Hydrogen at the focus of a hard half spheroid

Let r₁ and r₂ be the distances from z = −0.5 and z = 0.5 on the axis. An electron is kept to r₁ + r₂ < 5 and z > 0, with ψ = 0 on the boundary and H = −½∇² − 1/r₂, in atomic units. Enclose E, the lowest level with L_z = 2, in the 3D continuum.

Bounds are rounded outwards (lower ones down, upper ones up), as are the least and greatest ratios before they are added. Gaps come from the printed numbers.

Removing the wall gives E ≥ −1/18. The ball of radius 0.5 about the nucleus fits inside, so a local-energy bound in it gives E ≤ 63.17. The ball of radius 2.5 contains the cavity, so a local-energy bound in it gives E ≥ 1.99598.

With ξ, η = (r₁ ± r₂) and ψ = (x + iy)² f(ξ)g(η), 2r₁r₂(H − ε)ψ/ψ = α(ξ) + β(η), where
  αf = (1 − ξ²)f″ − 6ξf′ − (½εξ² + ξ)f,
  βg = (η² − 1)g″ + 6ηg′ + (½εη² − η)g.
For positive f and g that vanish at the wall, min α + min β ≥ 0 proves E ≥ ε, and max α + max β ≤ 0 proves E ≤ ε, since (H − ε)ψ/ψ then has one sign (Barta). Put ξ = 1 + 4t in f and η = 1 − t in g, with derivatives in t from now on. When a quotient's numerator and denominator are expanded in t^j(1 − t)^(n − j), it is a weighted mean of the ratios of their coefficients.

At ε = 3.2:
  αf = −(½t + t²)f″ − (1.5 + 6t)f′ − (2.6 + 16.8t + 25.6t²)f, and a finite α needs f″(1) = −5f′(1),
  f = (1 − t)(5 + 13t − 7t² − 25t³ + 24t⁴ − 6t⁵) = 5 + 8t − 20t² − 18t³ + 49t⁴ − 30t⁵ + 6t⁶,
  α = (−25 − 97.8t + 106.8t² + 128.8t³ − 423.2t⁴ + 648.4t⁵ − 513.6t⁶ + 153.6t⁷)/(5 + 13t − 7t² − 25t³ + 24t⁴ − 6t⁵),
  with ratios −25/5 ≈ −5.000, −272.8/48 ≈ −5.683, −1005/176 ≈ −5.710, −1679.2/310 ≈ −5.417, −1671/289 ≈ −5.782, −772.4/146 ≈ −5.290, −199/38 ≈ −5.237, −22/4 ≈ −5.500.
  βg = −(2t − t²)g″ − (6 − 6t)g′ + (0.6 − 2.2t + 1.6t²)g, and a finite β needs g″(1) = 0,
  g = (1 − t)(16 + 2t − t²) = 16 − 14t − 3t² + t³,
  β = (93.6 + 14t − 3.4t² + 5.4t³ − 1.6t⁴)/(16 + 2t − t²),
  with ratios 93.6/16 ≈ 5.850, 388.4/66 ≈ 5.885, 600.2/101 ≈ 5.943, 415/68 ≈ 6.103, 108/17 ≈ 6.353.
Since −5.79 + 5.85 > 0, E ≥ 3.2.

At ε = 3.4:
  αf = −(½t + t²)f″ − (1.5 + 6t)f′ − (2.7 + 17.6t + 27.2t²)f,
  f = (1 − t)(2 + 7t − t² − 18t³ + 16t⁴ − 4t⁵) = 2 + 5t − 8t² − 17t³ + 34t⁴ − 20t⁵ + 4t⁶,
  α = (−12.9 − 59.6t + 59.1t² + 109.8t³ − 339.2t⁴ + 482.8t⁵ − 364.8t⁶ + 108.8t⁷)/(2 + 7t − t² − 18t³ + 16t⁴ − 4t⁵),
  with ratios −12.9/2 ≈ −6.450, −149.9/21 ≈ −7.138, −569.4/83 ≈ −6.860, −940.2/152 ≈ −6.186, −952.5/144 ≈ −6.615, −449.9/73 ≈ −6.163, −130/19 ≈ −6.842, −16/2 ≈ −8.000.
  βg = −(2t − t²)g″ − (6 − 6t)g′ + (0.7 − 2.4t + 1.7t²)g,
  g = (1 − t)(20 + 3t − 3t² + t³) = 20 − 17t − 6t² + 4t³ − t⁴,
  β = (116 + 50.1t − 83.3t² + 49t³ − 7.5t⁴ + 1.7t⁵)/(20 + 3t − 3t² + t³),
  with ratios 116/20 ≈ 5.800, 630.1/103 ≈ 6.117, 1277.1/209 ≈ 6.111, 1259.7/210 ≈ 5.999, 621/105 ≈ 5.914, 126/21 ≈ 6.000.
Since −6.16 + 6.12 < 0, E ≤ 3.4.

Polynomials fitted to flatten α and β do better, and are checked exactly. Numerical solutions guide the fits and each ε. The ranges are taken at ε ≈ E, and gaps are relative to the rise 3.35 above the free level. Degree 2 gave no enclosure.
degree | range of α | range of β | lower | upper | relative gap | seconds
3 | 11 | 0.27 | 2.8 | 6.3 | 1.0 | 0.2
4 | 1.4 | 0.076 | 3.15 | 3.55 | 0.12 | 0.2
6 | 0.071 | 0.0039 | 3.284 | 3.300 | 0.0048 | 0.1
8 | 8.3e-4 | 2.0e-4 | 3.29195 | 3.29217 | 6.6e-5 | 0.1
11 | 1.9e-5 | 1.9e-6 | 3.2920591 | 3.2920634 | 1.3e-6 | 0.2
15 | 1.2e-7 | 3.2e-9 | 3.292061182 | 3.292061208 | 7.8e-9 | 0.2
α and β approach the separation constants −6.000 and 6.000 (uncertified).

Varying the wall's ξ:
wall's ξ | lower | upper
3.8 | 6.106258 | 6.106259
5 | 3.292061 | 3.292062
6.6 | 1.748367 | 1.748368
8.2 | 1.050596 | 1.050598